Deep tunnelling of CD₃ in methyl chloroformate

The CD₃ group of methyl chloroformate (SMILES COC(=O)Cl), with the dihedral O–C–O–C near 0°, turns about its C–O bond. In cm⁻¹, on 2π-periodic functions,

H = −2.92 d²/dφ² + V, V = 437(1 − cos 3φ)/2 + 15(1 − cos 6φ)/2.

V was fitted to MP2/def2-TZVP energies along a relaxed scan, and F = 2.92 comes from the reduced moment of inertia; the rounded numbers define H.

The ground state, of energy E₀, has period 2π/3. The lowest level whose state gains a phase exp(2πi/3) over that angle lies higher by δ. Bound δ without subtracting two energies. All claims are about this model, not about experiment.

Bounds on E₀, δ and the integrals M and R are rounded outwards (lower ones down, upper ones up), but the tabulated q± and ψ± to the nearest. Ratios, percentages and bounds on δ come from the printed numbers.

Put θ = 3φ, let ψ be the ground state, and write M = ∫ψ² dθ and R = ∫ψ⁻² dθ over one period. Write the other state as fψ, with f(θ + 2π) = exp(2πi/3)f(θ). Then δ = min 26.28∫ψ²|f′|²/∫ψ²|f|². Over any period f changes by √3|f|, so by Cauchy–Schwarz 3|f|² ≤ R∫ψ²|f′|², and δ ≥ 78.84/(MR). Since 4·15 < 437, V rises all the way from θ = 0 to π, and ψ falls. Now try f = 1 + (exp(2πi/3) − 1)t, with t(θ) = R⁻¹∫₀^θ ψ⁻². It has |f|² = 1 − 3t(1 − t), and ψ²t ≤ θ/R up to π, so ∫ψ²|f|² ≥ M − 3π²/R and δ ≤ 78.84/(MR − 3π²).

A rough E₀ is enough. With c = cos θ, exp(2.03c) has local energy 125.2027 − 165.1516c + 93.29725c² ≥ 52.1, which is Barta's lower bound. The state cos^8(θ/2) has ⟨c⟩ = 8/9 and energy 26.28·8²/60 + 437/18 + 15·17/(9·10) ≈ 28.03 + 24.28 + 2.83. So 52.1 ≤ E₀ ≤ 55.2.

Start at the barrier top with ψ = 1, ψ′ = 0, and follow ψ″ = qψ, q = (V − E₀)/26.28, into the well. By Sturm's comparison a larger q makes ψ larger. On 6 steps of 30°, use q₊ = (max V − 52.1)/26.28 or q₋ = (min V − 55.2)/26.28, with values of ψ± at each step's end:

θ | V | q₋ | q₊ | ψ₋ | ψ₊
180° to 150° | 437.0 to 411.5 | 13.56 | 14.65 | 3.51 | 3.78
150° to 120° | 411.5 to 339.0 | 10.80 | 13.67 | 20.3 | 26.2
120° to 90° | 339.0 to 233.5 | 6.785 | 10.92 | 89.3 | 156
90° to 60° | 233.5 to 120.5 | 2.485 | 6.903 | 260 | 693
60° to 30° | 120.5 to 33.0 | −0.8439 | 2.603 | 457 | 2040
30° to 0° | 33.0 to 0.0 | −2.100 | −0.7259 | held | 3670

The first entries are cosh(3.682π/6) and cosh(3.827π/6). ψ₋ is held constant from the step on which it would turn down, since the true ψ keeps rising. Integrating exactly, M ≤ 2∫ψ₊² ≤ 1.12×10⁷ and R ≤ 2∫ψ₋⁻² ≤ 0.545, which already proves δ ≥ 1.29×10⁻⁵ cm⁻¹. The table refines the steps, and its starred rows use 54.874 ≤ E₀ ≤ 54.875, from 11 plane waves and a Schur complement.

steps | M | R | δ | upper/lower | time
6 | [396000, 1.12×10⁷] | [0.522, 0.545] | [1.29×10⁻⁵, 0.000382] | 30 | 3 ms
20 | [1410000, 4120000] | [0.5239, 0.5292] | [3.61×10⁻⁵, 0.000107] | 3.0 | 5 ms
100 | [2080000, 2850000] | [0.5246, 0.5274] | [5.24×10⁻⁵, 7.23×10⁻⁵] | 1.38 | 8 ms
500 | [2250000, 2650000] | [0.5248, 0.5271] | [5.64×10⁻⁵, 6.68×10⁻⁵] | 1.18 | 40 ms
2500 | [2280000, 2610000] | [0.5248, 0.5271] | [5.73×10⁻⁵, 6.59×10⁻⁵] | 1.15 | 200 ms
2500* | [2318000, 2337000] | [0.526795, 0.526819] | [6.403×10⁻⁵, 6.457×10⁻⁵] | 1.0084 | 200 ms
20000* | [2326300, 2328700] | [0.5268048, 0.5268084] | [6.4265×10⁻⁵, 6.4335×10⁻⁵] | 1.0011 | 1.4 s

At 2500 steps the rough E₀ accounts for 94% of ln(upper/lower). In the end E₀ is known to 0.001 cm⁻¹ and δ to 7.0×10⁻⁸, or 0.11% of itself; subtraction would need both levels to 10 digits (uncertified, it gives 6.4300×10⁻⁵). Half a tunnelling period of the CD₃ group in methyl chloroformate is about 2.6×10⁻⁷ s. Mathieu's deep-well formula 157.68·√(2/π)·s^(3/4)·exp(−4√s), with s = 437/26.28 ≈ 16.6286 and the term 15(1 − cos 6φ)/2 ignored, gives 8.54×10⁻⁵, or 1.33 times the lower bound.

Gaps and ratios use the printed bounds unless stated. Intermediate decimals and uncertified values are each rounded from full precision. The final bounds are the row with 20000 steps, and the worked staircase is the first row.